A sum of squares for a multi-spin Ising model in a transverse field on an infinite decorated chain of three sites per cell

Each site has a spin ½ with Pauli matrices X, Y, Z, and a string is a product of these. H is the sum of h over all shifts of the site numbers by multiples of 3. Enclose the ground-state energy per cell, e₀, for
  (a) h = 2Z₁Z₂Z₃ + Z₂Z₃Z₆ + Z₂Z₄Z₆ − X₁ − 2X₂ − 5X₃
  (b) h = −3Z₁Z₂Z₃ + 2Z₂Z₃Z₆ + 3Z₂Z₄Z₆ − 2X₁ − 4X₂ − 4X₃

Bounds are rounded outwards (lower ones down, upper ones up). Unless stated otherwise, percentages come from the rounded numbers as printed.

(a) Giving each term its own lowest eigenvalue, e₀ ≥ −12. The aim is to write the energy as a constant plus squares A†A, whose means cannot be negative. H is unchanged by shifts. Average the ground state over them, and write ≃ between operators that then have equal means. In A†A, two strings with real coefficients leave a cross term only if they commute, and a relative factor i reverses that. Take
  A₁ = 7 + 2Z₄Z₅Z₆ − 6X₆ + iZ₂Z₃Y₆ + iZ₂Z₄Y₆
    A₁†A₁ = 91 + 28Z₄Z₅Z₆ − 84X₆ + 4Z₂Z₃Z₄Z₅X₆ + 4Z₂Z₅X₆ + 12Z₂Z₃Z₆ + 12Z₂Z₄Z₆ + 2Z₃Z₄ ≃ 91 + 28Z₁Z₂Z₃ − 84X₃ + 4Z₂Z₃Z₄Z₅X₆ + 4Z₂Z₅X₆ + 12Z₂Z₃Z₆ + 12Z₂Z₄Z₆ + 2Z₃Z₄
  A₂ = 8Z₂Z₄Z₆ + 2X₃ − 6iY₂Z₄Z₆ + 3Z₁Z₃Z₄Z₆
    A₂†A₂ = 113 + 32Z₂X₃Z₄Z₆ − 96X₂ + 48Z₁Z₂Z₃
  A₃ = 10 − 10X₄ − 2Z₃Z₄ − Z₁Z₃Z₄Z₆
    A₃² = 205 − 200X₄ − 40Z₃Z₄ − 20Z₁Z₃Z₄Z₆ + 4Z₁Z₆ ≃ 205 − 200X₁ − 40Z₃Z₄ − 20Z₁Z₃Z₄Z₆ + 4Z₁Z₆
  A₄ = 6 + Z₁Z₂Z₃ + Z₂Z₃Z₆ + Z₂Z₄Z₆ − 4X₂ − 2X₃ + 2iZ₄Y₅Z₆ − 3iZ₄Z₅Y₆
    A₄†A₄ = 72 + 12Z₁Z₂Z₃ + 12Z₂Z₃Z₆ + 12Z₂Z₄Z₆ − 48X₂ − 24X₃ + 2Z₁Z₆ + 2Z₁Z₃Z₄Z₆ + 2Z₃Z₄ − 6Z₂Z₃Z₄Z₅X₆ − 4Z₂X₃Z₄Z₆ − 6Z₂Z₅X₆ + 16X₂X₃ − 12X₅X₆ ≃ 72 + 12Z₁Z₂Z₃ + 12Z₂Z₃Z₆ + 12Z₂Z₄Z₆ − 48X₂ − 24X₃ + 2Z₁Z₆ + 2Z₁Z₃Z₄Z₆ + 2Z₃Z₄ − 6Z₂Z₃Z₄Z₅X₆ − 4Z₂X₃Z₄Z₆ − 6Z₂Z₅X₆ + 4X₂X₃
Let W = 12A₁†A₁ + A₂†A₂ + A₃² + 8A₄†A₄, and compare it with the energy term by term:
operator | coefficient in W | in 240h
Z₁Z₂Z₃ | 12·28 + 48 + 8·12 = 480 | 480
Z₂Z₃Z₆ | 12·12 + 8·12 = 240 | 240
Z₂Z₄Z₆ | 12·12 + 8·12 = 240 | 240
X₁ | −200 | −240
X₂ | −96 + 8·(−48) = −480 | −480
X₃ | 12·(−84) + 8·(−24) = −1200 | −1200
Z₂Z₃Z₄Z₅X₆ | 12·4 + 8·(−6) = 0 | 0
Z₂Z₅X₆ | 12·4 + 8·(−6) = 0 | 0
Z₃Z₄ | 12·2 − 40 + 8·2 = 0 | 0
Z₂X₃Z₄Z₆ | 32 + 8·(−4) = 0 | 0
Z₁Z₃Z₄Z₆ | −20 + 8·2 = −4 | 0
Z₁Z₆ | 4 + 8·2 = 20 | 0
X₂X₃ | 8·4 = 32 | 0
1 | 12·91 + 113 + 205 + 8·72 = 1986 | 0
So 240h ≃ W − 1986 − 40X₁ + 4Z₁Z₃Z₄Z₆ − 20Z₁Z₆ − 32X₂X₃. As ⟨W⟩ ≥ 0 and no string's mean exceeds 1 in size, e₀ ≥ (−1986 − 40 − 4 − 20 − 32)/240 = −8.675.

For an upper bound, take the state (unnormalized, with Z = 1 on ↑), repeated every three sites:
  3|↑↑↑⟩ + 4|↑↑↓⟩ + 4|↑↓↑⟩ + 3|↑↓↓⟩ + 4|↓↑↑⟩ + 3|↓↑↓⟩ + 3|↓↓↑⟩ + 4|↓↓↓⟩ on sites 1, 2 and 3, with ⟨X₁⟩ = ⟨X₂⟩ = ⟨X₃⟩ = 24/25, ⟨Z₂⟩ = ⟨Z₃⟩ = ⟨Z₁Z₃⟩ = ⟨Z₂Z₃⟩ = 0, ⟨Z₁Z₂Z₃⟩ = −7/25
A term's mean is the product of its parts' means in the blocks. This gives ⟨h⟩ = 2·(−7/25) − 24/25 − 2·(24/25) − 5·(24/25) = −8.24.

Hence −8.675 ≤ e₀ ≤ −8.24, a gap of 5.3% of the trial energy's depth below the spectrum's mean (at 0). A ring of 12 sites gives −8.362 (uncertified). Of the unrounded lower bound's slack in that ring, in shares rounded to add up, the squares in turn hold 23%, 7%, 16%, 20%, and the leftover terms 34%.

(b) Term by term, e₀ ≥ −18. Average as before. Take
  A₁ = 8 + 2Z₂Z₃Z₆ + 2Z₂Z₄Z₆ − 6X₂ + Z₂Z₅
    A₁² = 109 + 32Z₂Z₃Z₆ + 32Z₂Z₄Z₆ − 96X₂ + 16Z₂Z₅ + 8Z₃Z₄ + 4Z₃Z₅Z₆ + 4Z₄Z₅Z₆ ≃ 109 + 32Z₂Z₃Z₆ + 32Z₂Z₄Z₆ − 96X₂ + 16Z₂Z₅ + 8Z₃Z₄ + 4Z₃Z₅Z₆ + 4Z₁Z₂Z₃
  A₂ = 8 + 3Z₂Z₃Z₆ + 3Z₂Z₄Z₆ − 9X₆ − 3iZ₄Z₅Y₆ − Z₂Z₅ − Z₂Z₃Z₄Z₅
    A₂†A₂ = 174 + 48Z₂Z₃Z₆ + 48Z₂Z₄Z₆ − 144X₆ − 16Z₂Z₅ − 16Z₂Z₃Z₄Z₅ + 20Z₃Z₄ − 12Z₃Z₅Z₆ − 66Z₄Z₅Z₆ ≃ 174 + 48Z₂Z₃Z₆ + 48Z₂Z₄Z₆ − 144X₃ − 16Z₂Z₅ − 16Z₂Z₃Z₄Z₅ + 20Z₃Z₄ − 12Z₃Z₅Z₆ − 66Z₁Z₂Z₃
  A₃ = 8 − 2Z₄Z₅Z₆ − 6X₅ + Z₂Z₅ + 2Z₂Z₃Z₄Z₅
    A₃² = 109 − 32Z₄Z₅Z₆ − 96X₅ + 16Z₂Z₅ + 32Z₂Z₃Z₄Z₅ − 4Z₂Z₄Z₆ − 8Z₂Z₃Z₆ + 4Z₃Z₄ ≃ 109 − 32Z₁Z₂Z₃ − 96X₂ + 16Z₂Z₅ + 32Z₂Z₃Z₄Z₅ − 4Z₂Z₄Z₆ − 8Z₂Z₃Z₆ + 4Z₃Z₄
  A₄ = 3 − 3Z₂Z₃Z₆ + 10Z₂Z₄Z₆ − 7iZ₂Y₄Z₆ − 3Z₂Z₅
    A₄†A₄ = 176 − 18Z₂Z₃Z₆ + 60Z₂Z₄Z₆ − 18Z₂Z₅ − 60Z₃Z₄ + 18Z₃Z₅Z₆ − 140X₄ − 60Z₄Z₅Z₆ ≃ 176 − 18Z₂Z₃Z₆ + 60Z₂Z₄Z₆ − 18Z₂Z₅ − 60Z₃Z₄ + 18Z₃Z₅Z₆ − 140X₁ − 60Z₁Z₂Z₃
Let W = 2A₁² + 2A₂†A₂ + A₃² + A₄†A₄:
operator | in W | in 72h
Z₁Z₂Z₃ | 2·4 + 2·(−66) − 32 − 60 = −216 | −216
Z₂Z₃Z₆ | 2·32 + 2·48 − 8 − 18 = 134 | 144
Z₂Z₄Z₆ | 2·32 + 2·48 − 4 + 60 = 216 | 216
X₁ | −140 | −144
X₂ | 2·(−96) − 96 = −288 | −288
X₃ | 2·(−144) = −288 | −288
Z₂Z₅ | 2·16 + 2·(−16) + 16 − 18 = −2 | 0
Z₃Z₄ | 2·8 + 2·20 + 4 − 60 = 0 | 0
Z₃Z₅Z₆ | 2·4 + 2·(−12) + 18 = 2 | 0
Z₂Z₃Z₄Z₅ | 2·(−16) + 32 = 0 | 0
1 | 2·109 + 2·174 + 109 + 176 = 851 | 0
So 72h ≃ W − 851 + 10Z₂Z₃Z₆ − 4X₁ − 2Z₃Z₅Z₆ + 2Z₂Z₅. Thus e₀ ≥ (−851 − 10 − 4 − 2 − 2)/72 = −869/72 ≥ −12.0695.

For an upper bound, start from the state with X₁ = X₂ = X₃ = 1, repeated every three sites. With c = cos θ and s = sin θ, U = exp(iθG/2) has U†PU = cP + i·sPG if P anticommutes with G. Apply U, with all its repeats, in turn for
  G = Z₂Y₄Z₆, c₁ = 24/25, s₁ = −7/25
  G = Z₁Z₂Y₃, c₂ = 24/25, s₂ = 7/25
Only products of the fixed strings have nonzero means in the starting state, so ⟨Z₁Z₂Z₃⟩ = c₁s₂ = 168/625, ⟨Z₂Z₃Z₆⟩ = 0, ⟨Z₂Z₄Z₆⟩ = s₁c₂ = −168/625, ⟨X₁⟩ = ⟨X₂⟩ = ⟨X₃⟩ = c₁c₂ = 576/625. This gives ⟨h⟩ = −3·(168/625) + 3·(−168/625) − 2·(576/625) − 4·(576/625) − 4·(576/625) = −10.8288.

Hence −12.0695 ≤ e₀ ≤ −10.8288, a gap of 11% of the trial energy's depth below the spectrum's mean (at 0). A ring of 12 sites gives −11.175. The squares hold 23%, 26%, 18%, 16%, and the leftover terms 17%.